Two electrons in LiH₂³⁺, with neighbouring nuclei 0.4 bohr apart

Nuclei of charges 1, 3 and 1 are fixed in that order on a line, 0.4 bohr apart. In atomic units and in the continuum, an electron has h = −∇²/2 − Σ Zₖ/rₖ. Bound the lowest level E of H = h₁ + h₂ + 1/r₁₂.

Final and intermediate bounds are rounded outwards (lower ones down, upper ones up). Gaps come from the printed bounds.

1. The united atom. Sharing the kinetic energy and the repulsion as 1/5, 3/5, 1/5 makes H an average of ions of charge 5. Their bare ground state has ⟨r₁₂⟩ = 7/16, so Bazley's projection gives E ≥ −25 + min(16/7, 75/8) = −159/7 ≥ −22.72.

2. The two lowest levels e₁ and e₂ of h. With K = (κ² − ∇²)/2, each 1/rₖ is K/κ on e^(−κrₖ) and at most K/(2κ) on its K-orthogonal complement (Coulomb Sturmians). In K's inner product their normalized overlap is S = (1 + κd)e^(−κd) at distance d. So h's nth level is at least −κ²/2 if Σ Zₖ + λₙ ≤ 2κ, where λₙ is the nth largest eigenvalue of SₖₗZₗ.
At κ = 4.30, S is at most 0.4871 (d = 0.4) and 0.1424 (d = 0.8), and λ₁ is at most the largest row sum with the weights 0.6, 1, 0.6:
nuclei 1 and 3: 1 + (3·0.4871 + 0.6·0.1424)/0.6 ≤ 3.578
nucleus 2: 3 + 1.2·0.4871 ≤ 3.585
As 5 + 3.585 ≤ 2·4.30, e₁ ≥ −4.30²/2 ≥ −9.25.
At κ = 3.01, S, rounded up by less than 0.001, is 0.662 and 0.307, and by interlacing λ₂ is at most the largest absolute row sum after subtracting 0.661 from every S:
nuclei 1 and 3: 0.339 + 3·0.001 + 0.355 = 0.697
nucleus 2: 3·0.339 + 2·0.001 = 1.019
As 5 + 1.019 ≤ 2·3.01, e₂ ≥ −4.54. Without repulsion, E ≥ −2·9.25 = −18.5.

3. Projecting on the unknown orbital. With Δ = e₂ − e₁, the dipole sum rule limits each coordinate's variance in h's ground state to 1/(2Δ), so ⟨r₁₂⟩ ≤ √(3/Δ) for two electrons in it. Bazley's bound 2e₁ + min(√(Δ/3), Δ) rises with both levels, so their lower bounds may stand in.
E ≥ −2·9.25 + min(√(4.71/3), 4.71) ≥ −17.25.

4. A trial state. Put both electrons in e^(−s) at nucleus 2, with s = 3.2r. Its kinetic energy is (1/2)·3.2², its self-repulsion is (5/8)·3.2, and its potential is 3.2·v(s), with v = 1/s − (1/s + 1)e^(−2s).
Charge 3 at the centre: v = 1.
Charge 2 at distance 0.4: s = 1.28 and v ≥ 0.64355.
So E ≤ 3.2² − 6.4·(3 + 2·0.64355) + (5/8)·3.2 ≤ −15.19.

Result: −17.25 ≤ E ≤ −15.19. Relative to the trial state's total binding, 15.19, the gaps are 49.6% (united atom), 21.8% (no repulsion) and 13.6% (sum rule). A Gaussian basis gives e₁ ≈ −8.75 and e₂ ≈ −3.42 (uncertified), with which step 3 would give −16.17. Every triplet lies above −9.25 − 4.54 = −13.79, so at least 1.4 above E.

Second case. Nuclei of charges 1, 3 and 1 are fixed in that order on a line, 1.4 bohr apart.

1. The united atom. As in the last case.

2. The two lowest levels e₁ and e₂ of h.
At κ = 4.01, S is at most 0.0242 (d = 1.4) and 0.0002 (d = 2.8), and λ₁ is at most the largest row sum with the weights 0.036, 1, 0.036:
nuclei 1 and 3: 1 + (3·0.0242 + 0.036·0.0002)/0.036 ≤ 3.017
nucleus 2: 3 + 0.072·0.0242 ≤ 3.002
As 5 + 3.017 ≤ 2·4.01, e₁ ≥ −4.01²/2 ≥ −8.05.
At κ = 3.01, S, rounded up by less than 0.001, is 0.078 and 0.003, and by interlacing λ₂ is at most the largest absolute row sum after removing nucleus 2:
nuclei 1 and 3: 1 + 0.003 = 1.003
As 5 + 1.003 ≤ 2·3.01, e₂ ≥ −4.54. Without repulsion, E ≥ −2·8.05 = −16.1.

3. Projecting on the unknown orbital.
E ≥ −2·8.05 + min(√(3.51/3), 3.51) ≥ −15.02.

4. A trial state. Put both electrons in e^(−s) at nucleus 2, with s = 2.7r. Its kinetic energy is (1/2)·2.7², its self-repulsion is (5/8)·2.7, and its potential is 2.7·v(s), with v = 1/s − (1/s + 1)e^(−2s).
Charge 3 at the centre: v = 1.
Charge 2 at distance 1.4: s = 3.78 and v ≥ 0.26389.
So E ≤ 2.7² − 5.4·(3 + 2·0.26389) + (5/8)·2.7 ≤ −10.07.

Result: −15.02 ≤ E ≤ −10.07. Relative to the trial state's total binding, 10.07, the gaps are 126% (united atom), 59.9% (no repulsion) and 49.2% (sum rule). A Gaussian basis gives e₁ ≈ −5.93 and e₂ ≈ −2.79 (uncertified), with which step 3 would give −10.84.

Third case. Nuclei of charges 1, 3 and 1 are fixed in that order on a line, 2 bohr apart.

1. The united atom. As in the last case.

2. The two lowest levels e₁ and e₂ of h.
At κ = 4.01, S is at most 0.0030 (d = 2) and 0.0001 (d = 4), and λ₁ is at most the largest row sum with the weights 0.01, 1, 0.01:
nuclei 1 and 3: 1 + (3·0.0030 + 0.01·0.0001)/0.01 ≤ 1.901
nucleus 2: 3 + 0.02·0.0030 ≤ 3.001
As 5 + 3.001 ≤ 2·4.01, e₁ ≥ −4.01²/2 ≥ −8.05.
At κ = 3.01, S, rounded up by less than 0.001, is 0.018 and 0.001, and by interlacing λ₂ is at most the largest absolute row sum after removing nucleus 2:
nuclei 1 and 3: 1 + 0.001 = 1.001
As 5 + 1.001 ≤ 2·3.01, e₂ ≥ −4.54. Without repulsion, E ≥ −2·8.05 = −16.1.

3. Projecting on the unknown orbital. As in the last case.

4. A trial state. Put both electrons in e^(−s) at nucleus 2, with s = 2.7r. Its kinetic energy is (1/2)·2.7², its self-repulsion is (5/8)·2.7, and its potential is 2.7·v(s), with v = 1/s − (1/s + 1)e^(−2s).
Charge 3 at the centre: v = 1.
Charge 2 at distance 2: s = 5.4 and v ≥ 0.18516.
So E ≤ 2.7² − 5.4·(3 + 2·0.18516) + (5/8)·2.7 ≤ −9.22.

Result: −15.02 ≤ E ≤ −9.22. Relative to the trial state's total binding, 9.22, the gaps are 146% (united atom), 74.6% (no repulsion) and 62.9% (sum rule). A Gaussian basis gives e₁ ≈ −5.50 and e₂ ≈ −2.38 (uncertified), with which step 3 would give −9.98.